Ground-state bootstrap of a chain of double wells

On the whole of ℝ³, with ħ = 1, H = ½(p_x² + p_y² + p_z²) + V and
  V = −2(x² + y² + z²) + (x⁴ + y⁴ + z⁴) + 0.5(y − z)² + x²y².
Bound the ground energy E₀ on both sides.

Bounds, including derived ones, are rounded outwards (lower ones down, upper ones up). Widths, growth factors and percentages come from the printed numbers, and keep two significant digits.

Expanded, V = x⁴ + x²y² + y⁴ + z⁴ − 2x² − 1.5y² − yz − 1.5z². The ground state is invariant under x → −x and (y, z) → (−y, −z). The partial derivatives of V are
  V_x = 4x³ + 2xy² − 4x
  V_y = 2x²y + 4y³ − 3y − z
  V_z = 4z³ − y − 3z
Stationarity, ⟨[H, O]⟩ = 0, gives
  O = xp_x: ⟨p_x²⟩ = 4⟨x⁴⟩ + 2⟨x²y²⟩ − 4⟨x²⟩
  O = yp_y: ⟨p_y²⟩ = 2⟨x²y²⟩ + 4⟨y⁴⟩ − 3⟨y²⟩ − ⟨yz⟩
  O = zp_z: ⟨p_z²⟩ = 4⟨z⁴⟩ − ⟨yz⟩ − 3⟨z²⟩
  O = yp_z − zp_y: −2⟨x²yz⟩ − 4⟨y³z⟩ + 4⟨yz³⟩ − ⟨y²⟩ + ⟨z²⟩ = 0
So E₀ = ⟨ε⟩, with ε = 3x⁴ + 3x²y² + 3y⁴ + 3z⁴ − 4x² − 3y² − 2yz − 3z².

Every state has ⟨O†O⟩ ≥ 0, and the ground state also has ⟨O†[H, O]⟩ ≥ 0, as O cannot lower its energy. For O = ∂_x + W, with a polynomial W, these are ⟨P⟩ ≥ 0 and ⟨N⟩ ≥ 0, where
  P = xV_x + W² − W_x, N = ½V_xx − 2WV_x + 0.5|∇W|², and likewise in the other variables.

From below:
  O = ∂_x + 0.7x: P₁ = 4x⁴ + 2x²y² − 3.51x² − 0.7
  O = ∂_y + 1.1y − 0.5z: P₂ = 2x²y² + 4y⁴ − 1.79y² − 2.1yz + 0.25z² − 1.1
  O = ∂_z − 0.5y + 0.8z: P₃ = 4z⁴ + 0.25y² − 1.8yz − 2.36z² − 0.8
  ε − 0.5P₁ − 0.5P₂ − 0.5P₃ = x⁴ + x²y² + y⁴ + z⁴ − 2.245x² − 2.23y² − 0.05yz − 1.945z² + 1.3
This equals −1.4 + Σ vᵀGv, where the positive pivots of G's Gaussian elimination show that it is a sum of squares:
  v = (z², y², x², 1), G = [1, 0, 0, −0.9875; 0, 1, 0.5, −1.135; 0, 0.5, 1, −1.1225; −0.9875, −1.135, −1.1225, 2.7], pivots ≈ 1.0, 1.0, 0.75, 0.026
  v = (z, y), G = [0.03, −0.025; −0.025, 0.04], pivots ≈ 0.030, 0.019
Hence E₀ ≥ −1.4.

From above:
  O = ∂_x + 2x: N₄ = −16x⁴ − 8x²y² + 22x² + y²
  O = ∂_y + 2.3y − 0.2z: N₅ = −9.2x²y² + 0.8x²yz − 18.4y⁴ + 1.6y³z + x² + 19.8y² + 3.4yz − 0.4z² + 1.165
  O = ∂_z − 0.2y + 2.7z: N₆ = 1.6yz³ − 21.6z⁴ − 0.4y² + 4.2yz + 22.2z² + 2.165
  −ε − 0.193N₄ − 0.203N₅ − 0.145N₆ = 0.088x⁴ + 0.4116x²y² − 0.1624x²yz + 0.7352y⁴ − 0.3248y³z − 0.232yz³ + 0.132z⁴ − 0.449x² − 1.1544y² + 0.7008yz − 0.1378z² − 0.55042
This equals −1.3 + vᵀGv:
  v = (z², yz, y², x², 1), G = [0.132, −0.116, −0.12, 0, −0.0689; −0.116, 0.24, −0.1624, −0.0812, 0.3504; −0.12, −0.1624, 0.7352, 0.2058, −0.5772; 0, −0.0812, 0.2058, 0.088, −0.2245; −0.0689, 0.3504, −0.5772, −0.2245, 0.74958], pivots ≈ 0.13, 0.14, 0.11, 0.018, 0.029
Hence E₀ ≤ 1.3.

Give weight 1 to x, y and z and weight 2 to each momentum. Both conditions, for all O up to a total weight, and stationarity, for products of two such O, form a semidefinite program in the moments. Its least and greatest ⟨H⟩ bound E₀, and its duals are checked exactly. The width between the bounds is relative to the zero-point energy, E₀ − min V ≈ 2.58.

constraints | free moments | lower | upper | width | seconds
⟨V⟩ with position moments only | 13 | −2.3211 | none | — | 0.03
weight 2, without ⟨O†[H, O]⟩ ≥ 0 | 12 | −1.34 | none | — | 0.04
weight 2 (13 operators) | 12 | −1.34 | 1.22 | 0.99 | 0.08
weight 3 (32 operators) | 32 | 0.198 | 0.72 | 0.20 | 0.2
weight 4 (71 operators) | 65 | 0.25418 | 0.340 | 0.033 | 1
weight 5 (140 operators) | 129 | 0.254925 | 0.25556 | 2.5×10⁻⁴ | 8
weight 6 (259 operators) | 225 | 0.2549340 | 0.2549391 | 2.0×10⁻⁶ | 79

Trial states give E₀ ≤ 0.347 (Hartree product) and E₀ ≤ 0.2549364 (24 oscillator states a variable). The bootstrap's upper bound passes the first at weight 4.

With constraints left out at weight 4, each bound's distance from the opposite end of the best interval, [0.2549340, 0.2549364], grows by the factor in brackets:

restriction | lower | upper
no product of two momenta | 0.2490 (×7.8) | 0.39 (×1.6)
⟨O†O⟩ only without momenta | −0.69 (×1200) | 0.69 (×5.1)
⟨O†O⟩ only to weight 3 | 0.208 (×62) | 0.55 (×3.5)
no O of weight 4 acts on x | 0.233 (×29) | 0.52 (×3.1)
no O of weight 4 acts on y | 0.238 (×22) | 0.52 (×3.1)

The same constraints bound other means. The further columns are uncertified.

mean of | certified at weight 4 | a loose optimum at weight 2, without ⟨O†[H, O]⟩ ≥ 0 | Hartree product state
x² | [0.462, 0.494] | 0.75 | 0.49
y² | [0.425, 0.461] | 0.73 | 0.38
z² | [0.495, 0.543] | 0.98 | 0.46
x²y² | [0.178, 0.199] | 0.55 | 0.19
yz | [0.154, 0.209] | 0.50 | 0 within 10⁻⁴
x²z² | [0.226, 0.267] | 0.73 | 0.22
x⁴ | [0.521, 0.566] | 0.56 | 0.55
p_x² | [0.615, 0.672] | 0.33 | 0.62

The covariance of x² and y² is in [−0.050, 0.003], which leaves its sign open. O = y + z − 0.06x²y − 0.11y³ has zero mean, ⟨O[H, O]⟩ ≤ 0.8612 and ⟨O²⟩ ≥ 1.0793, so E₁ − E₀ ≤ 0.798 (diagonalization gives 0.718). A Gaussian with variances 0.4, 0.35 and 0.39 gives E₀ ≤ 0.524, above the best upper bound by 10% of the zero-point energy.